29 free fermions in a polyomino of 15 squares

· · A · ·
B C D E ·
· F G H I
J K L M N
O · · · ·

A to O are unit squares. Spinless fermions fill the lowest 29 levels λₙ of the continuum −∇² in their union, which has hard walls. Bound each level and the total energy. How evenly do they spread?

Bounds are rounded outwards (lower ones down, upper ones up). Gaps and percentages come from the printed bounds.

With area 15, the Li–Yau bound on the sum is 2π×29²/15 ≥ 352.2. Cutting the region into rectangles, and freeing each side that isn't entirely wall, lowers every level. A rectangle's levels are π² times the sum of (half-waves/length)² along x and y:

piece | size | hard on | levels/π²
A | 1×1 | left, right, top | 1 + (1/2)² = 5/4; too high: 1 + (3/2)² = 13/4
B | 1×1 | left, bottom, top | (1/2)² + 1 = 5/4; too high: (3/2)² + 1 = 13/4
CDEFGHKLM | 3×3 | bottom | 0 + (1/6)² = 1/36; (1/3)² + (1/6)² = 5/36; 0 + (1/2)² = 1/4; (1/3)² + (1/2)² = 13/36; (2/3)² + (1/6)² = 17/36; 0 + (5/6)² = 25/36; (2/3)² + (1/2)² = 25/36; (1/3)² + (5/6)² = 29/36; 1 + (1/6)² = 37/36; (2/3)² + (5/6)² = 41/36; 1 + (1/2)² = 5/4; 0 + (7/6)² = 49/36; (1/3)² + (7/6)² = 53/36; 1 + (5/6)² = 61/36; (2/3)² + (7/6)² = 65/36; (4/3)² + (1/6)² = 65/36; (4/3)² + (1/2)² = 73/36; 0 + (3/2)² = 9/4; (1/3)² + (3/2)² = 85/36; 1 + (7/6)² = 85/36; (4/3)² + (5/6)² = 89/36; too high: (2/3)² + (3/2)² = 97/36
IN | 1×2 | right, bottom, top | (1/2)² + (1/2)² = 1/2; (1/2)² + 1 = 5/4; (1/2)² + (3/2)² = 5/2; (3/2)² + (1/2)² = 5/2; too high: (3/2)² + 1 = 13/4
JO | 1×2 | left, bottom, top | (1/2)² + (1/2)² = 1/2; (1/2)² + 1 = 5/4; (1/2)² + (3/2)² = 5/2; (3/2)² + (1/2)² = 5/2; too high: (3/2)² + 1 = 13/4

Hard partitions raise every level:

piece | size | levels/π²
A, B | 1×1 | 1 + 1 = 2; too high: 1 + 2² = 5
CDEFGHKLM | 3×3 | (1/3)² + (1/3)² = 2/9; (1/3)² + (2/3)² = 5/9; (2/3)² + (1/3)² = 5/9; (2/3)² + (2/3)² = 8/9; (1/3)² + 1 = 10/9; 1 + (1/3)² = 10/9; (2/3)² + 1 = 13/9; 1 + (2/3)² = 13/9; (1/3)² + (4/3)² = 17/9; (4/3)² + (1/3)² = 17/9; 1 + 1 = 2; (2/3)² + (4/3)² = 20/9; (4/3)² + (2/3)² = 20/9; 1 + (4/3)² = 25/9; (4/3)² + 1 = 25/9; (1/3)² + (5/3)² = 26/9; (5/3)² + (1/3)² = 26/9; (2/3)² + (5/3)² = 29/9; (5/3)² + (2/3)² = 29/9; (4/3)² + (4/3)² = 32/9; 1 + (5/3)² = 34/9; (5/3)² + 1 = 34/9; too high: (1/3)² + 2² = 37/9
IN, JO | 1×2 | 1 + (1/2)² = 5/4; 1 + 1 = 2; 1 + (3/2)² = 13/4; too high: 2² + (1/2)² = 17/4

Crouzeix–Raviart levels μₙ on triangles of diameter at most h give 1/λₙ ≤ 1/μₙ + (0.1893h)² (Liu). This proves λ₃₂ ≥ 34.4, which lets the Lehmann–Goerisch method turn 31 piecewise polynomial Ritz functions into lower bounds. Level by level, there are four lower bounds and two upper ones:

n | ≥ cut | ≥ enclosing 5×5 box | ≥ Liu | ≥ Lehmann | ≤ Ritz | ≤ partitioned
1 | 0.27 | 0.78 | 1.84 | 1.85605 | 1.85607 | 2.20
2 | 1.37 | 1.97 | 3.93 | 3.95250 | 3.95251 | 5.49
3 | 2.46 | 1.97 | 4.93 | 4.95950 | 4.95952 | 5.49
4 | 3.56 | 3.15 | 6.54 | 6.57370 | 6.57371 | 8.78
5 | 4.66 | 3.94 | 7.89 | 7.95472 | 7.95475 | 10.97
6 | 4.93 | 3.94 | 9.14 | 9.22065 | 9.22069 | 10.97
7 | 4.93 | 5.13 | 9.71 | 9.78714 | 9.78718 | 12.34
8 | 6.85 | 5.13 | 10.57 | 10.64942 | 10.64945 | 12.34
9 | 6.85 | 6.71 | 12.03 | 12.10203 | 12.10204 | 14.26
10 | 7.95 | 6.71 | 12.50 | 12.59159 | 12.59162 | 14.26
11 | 10.14 | 7.10 | 13.72 | 13.81135 | 13.81138 | 18.65
12 | 11.24 | 7.89 | 14.30 | 14.41161 | 14.41164 | 18.65
13 | 12.33 | 7.89 | 16.13 | 16.24392 | 16.24395 | 19.74
14 | 12.33 | 9.86 | 16.25 | 16.36929 | 16.36931 | 19.74
15 | 12.33 | 9.86 | 17.76 | 17.90168 | 17.90170 | 19.74
16 | 12.33 | 10.26 | 18.60 | 18.76532 | 18.76534 | 19.74
17 | 12.33 | 10.26 | 19.60 | 19.73920 | 19.73921 | 19.74
18 | 13.43 | 11.44 | 20.00 | 20.21530 | 20.21538 | 21.94
19 | 14.53 | 11.44 | 20.97 | 21.16418 | 21.16422 | 21.94
20 | 16.72 | 12.63 | 22.82 | 23.08182 | 23.08194 | 27.42
21 | 17.82 | 13.42 | 23.97 | 24.22510 | 24.22526 | 27.42
22 | 17.82 | 13.42 | 24.43 | 24.68483 | 24.68504 | 28.52
23 | 20.01 | 14.60 | 26.17 | 26.49965 | 26.49993 | 28.52
24 | 22.20 | 14.60 | 26.63 | 26.94909 | 26.94935 | 31.81
25 | 23.30 | 15.79 | 28.11 | 28.50364 | 28.50414 | 31.81
26 | 23.30 | 15.79 | 28.60 | 28.94960 | 28.95025 | 32.08
27 | 24.39 | 16.18 | 30.03 | 30.45678 | 30.45802 | 32.08
28 | 24.67 | 16.18 | 30.32 | 30.75287 | 30.75423 | 35.10
29 | 24.67 | 17.76 | 31.16 | 31.61440 | 31.61626 | 37.29

Below, bracketing sums the cut and partitioned columns, and the finer Liu row and the last row sum theirs. The other rows are separate runs. Rows with a polynomial degree use Lehmann–Goerisch and Ritz, on meshes that are plain or graded towards the re-entrant corners. Liu's totals are compared with the last upper bound.

method | size | total ≥ | total ≤ | gap/upper | time
bracketing | 5 and 5 pieces | 369 | 590 | 37% | –
Liu, h = 0.35 | 676 edges | 446.5 | – | 13% | 0.1 s
Liu, h = 0.088 | 11344 edges | 508.6 | – | 1.0% | 2.6 s
degree 2 | 197 functions | no bound, as Ritz value 31 is 35.98 | 539.7 | – | 20 ms
degree 3 | 475 functions | 502 | 516 | 2.7% | 70 ms
degree 3, graded | 1087 functions | 509.1 | 514.9 | 1.1% | 0.2 s
degree 5, graded | 4871 functions | 513.9869 | 513.9941 | 0.0014% | 0.8 s

A uniform gas would have 1.93 particles per unit area. The trial determinant has these densities, uncertified:

   ·    · 1.19    ·    ·
1.25 2.09 2.46 1.73    ·
   · 2.15 2.54 2.52 1.72
1.86 2.10 2.11 2.10 1.77
1.41    ·    ·    ·    ·